Concavity in a coupling for the quantum dimer model on a graph of ten sites and 18 bonds

The bonds ⟨ij⟩ are 1–2, 1–3, 2–3, 2–4, 2–5, 3–5, 3–6, 4–5, 4–7, 4–8, 5–6, 5–8, 5–9, 6–9, 7–8, 7–10, 8–9, 8–10. The states are the coverings of all sites by disjoint bonds. Each way of re-pairing two dimers has amplitude −t, and adds v to the energy of the covering that allows it. Bound the lowest eigenvalue E(v) over the whole range given, and at its midpoint the ground-state mean O of dH/dv, which is the number of possible re-pairings.
  (a) t = 2; 4 ≤ v ≤ 6
  (b) t = 2; 2 ≤ v ≤ 4
  (c) t = 1; −5 ≤ v ≤ 1

Bounds are rounded outwards (lower ones down, upper ones up). Percentages come from the rounded numbers as printed.

(a) No off-diagonal element is positive, so by Perron–Frobenius some ground state is nonnegative and has every symmetry. The amplitudes are ψ₁ on [1–2 3–5 4–7 6–9 8–10], ψ₂ on [1–2 3–5 4–8 6–9 7–10], ψ₃ on [1–2 3–6 4–5 7–10 8–9], ψ₄ on [1–2 3–6 4–7 5–9 8–10], ψ₅ on [1–2 3–6 4–8 5–9 7–10], ψ₆ on [1–3 2–4 5–6 7–10 8–9], ψ₇ on [1–3 2–4 5–8 6–9 7–10], ψ₈ on [1–3 2–5 4–7 6–9 8–10], ψ₉ on [1–3 2–5 4–8 6–9 7–10]. On the amplitudes, H acts as
  (Hψ)₁ = 3vψ₁ − 2ψ₂ − 2ψ₄ − 2ψ₈
  (Hψ)₂ = −2ψ₁ + 3vψ₂ − 2ψ₅ − 2ψ₉
  (Hψ)₃ = vψ₃ − 2ψ₅
  (Hψ)₄ = −2ψ₁ + 2vψ₄ − 2ψ₅
  (Hψ)₅ = −2ψ₂ − 2ψ₃ − 2ψ₄ + 3vψ₅
  (Hψ)₆ = vψ₆ − 2ψ₇
  (Hψ)₇ = −2ψ₆ + 2vψ₇ − 2ψ₉
  (Hψ)₈ = −2ψ₁ + 2vψ₈ − 2ψ₉
  (Hψ)₉ = −2ψ₂ − 2ψ₇ − 2ψ₈ + 3vψ₉

For any positive ψ, the lowest level is a weighted average of the entry-by-entry ratios Hψ/ψ, as the overlap of ψ with that nonnegative ground state shows. So the least ratio is a lower bound (Barta). Barta's bound at the two ends:
  at v = 4, ψ = (3, 4, 9, 3, 4, 56, 26, 5, 8) gives Hψ = (12, 18, 28, 10, 16, 172, 80, 18, 26) and E ≥ 43/14 ≥ 3.07
  at v = 6, ψ = (1, 1, 4, 1, 1, 59, 19, 2, 4) gives Hψ = (10, 6, 22, 8, 6, 316, 102, 14, 28) and E ≥ 316/59 ≥ 5.35
A minimum of linear functions is concave, so in between E lies above the chord through these bounds: E ≥ −1.49 + 1.14v.

The trial state (0, 0, 0, 0, 0, 13, 5, 0, 1) gives
  E ≤ [−130 − 140 − 10 + (169 + 50 + 3)v]/(169 + 25 + 1) = (−280 + 222v)/195,
so 4.210 ≤ E(5) ≤ 4.26. The midpoint's ground state is a trial state at both ends, so E(midpoint ± s) ≤ E(midpoint) ± sO. Thus (5.35 − 4.26) ≤ O ≤ (4.26 − 3.07), or 1.090 ≤ O ≤ 1.190. Numerically (uncertified) E(5) ≈ 4.249 and O ≈ 1.135, so the range is 8.8% of |O|.

(b) Now
  (Hψ)₁ = 3vψ₁ − 2ψ₂ − 2ψ₄ − 2ψ₈
  (Hψ)₂ = −2ψ₁ + 3vψ₂ − 2ψ₅ − 2ψ₉
  (Hψ)₃ = vψ₃ − 2ψ₅
  (Hψ)₄ = −2ψ₁ + 2vψ₄ − 2ψ₅
  (Hψ)₅ = −2ψ₂ − 2ψ₃ − 2ψ₄ + 3vψ₅
  (Hψ)₆ = vψ₆ − 2ψ₇
  (Hψ)₇ = −2ψ₆ + 2vψ₇ − 2ψ₉
  (Hψ)₈ = −2ψ₁ + 2vψ₈ − 2ψ₉
  (Hψ)₉ = −2ψ₂ − 2ψ₇ − 2ψ₈ + 3vψ₉

Barta's bound at the two ends:
  at v = 2, ψ = (1, 1, 1, 1, 1, 1, 1, 1, 1) gives Hψ = (0, 0, 0, 0, 0, 0, 0, 0, 0) and E ≥ 0
  at v = 4, ψ = (3, 4, 9, 3, 4, 56, 26, 5, 8) gives Hψ = (12, 18, 28, 10, 16, 172, 80, 18, 26) and E ≥ 43/14 ≥ 3.07
The chord gives E ≥ −3.07 + 1.535v.

The trial state (2, 2, 4, 2, 2, 15, 9, 3, 4) gives
  E ≤ [−28 − 32 − 16 − 16 − 32 − 270 − 342 − 36 − 112 + (12 + 12 + 16 + 8 + 12 + 225 + 162 + 18 + 48)v]/(4 + 4 + 16 + 4 + 4 + 225 + 81 + 9 + 16) = (−884 + 513v)/363,
so 1.535 ≤ E(3) ≤ 1.81. The ends then give (3.07 − 1.81) ≤ O ≤ (1.81), or 1.260 ≤ O ≤ 1.810. Numerically E(3) ≈ 1.801 and O ≈ 1.415, so the range is 39% of |O|.

(c) Now
  (Hψ)₁ = 3vψ₁ − ψ₂ − ψ₄ − ψ₈
  (Hψ)₂ = −ψ₁ + 3vψ₂ − ψ₅ − ψ₉
  (Hψ)₃ = vψ₃ − ψ₅
  (Hψ)₄ = −ψ₁ + 2vψ₄ − ψ₅
  (Hψ)₅ = −ψ₂ − ψ₃ − ψ₄ + 3vψ₅
  (Hψ)₆ = vψ₆ − ψ₇
  (Hψ)₇ = −ψ₆ + 2vψ₇ − ψ₉
  (Hψ)₈ = −ψ₁ + 2vψ₈ − ψ₉
  (Hψ)₉ = −ψ₂ − ψ₇ − ψ₈ + 3vψ₉

Barta's bound at the two ends:
  at v = −5, ψ = (14, 20, 2, 4, 13, 1, 2, 4, 13) gives Hψ = (−238, −340, −23, −67, −221, −7, −34, −67, −221) and E ≥ −17
  at v = 1, ψ = (1, 1, 1, 1, 1, 1, 1, 1, 1) gives Hψ = (0, 0, 0, 0, 0, 0, 0, 0, 0) and E ≥ 0
The chord gives E ≥ −2.835 + 2.833v, with its left end kept and its slope rounded down.

The trial state (9, 11, 1, 4, 7, 0, 2, 4, 8) gives
  E ≤ [−171 − 264 − 7 − 64 − 112 − 16 − 68 − 136 + (243 + 363 + 1 + 32 + 147 + 8 + 32 + 192)v]/(81 + 121 + 1 + 16 + 49 + 4 + 16 + 64) = (−838 + 1018v)/352,
so −8.501 ≤ E(−2) ≤ −8.16. The ends then give (8.16)/3 ≤ O ≤ (−8.16 + 17)/3, or 2.720 ≤ O ≤ 2.947. Numerically E(−2) ≈ −8.169 and O ≈ 2.893, so the range is 7.8% of |O|.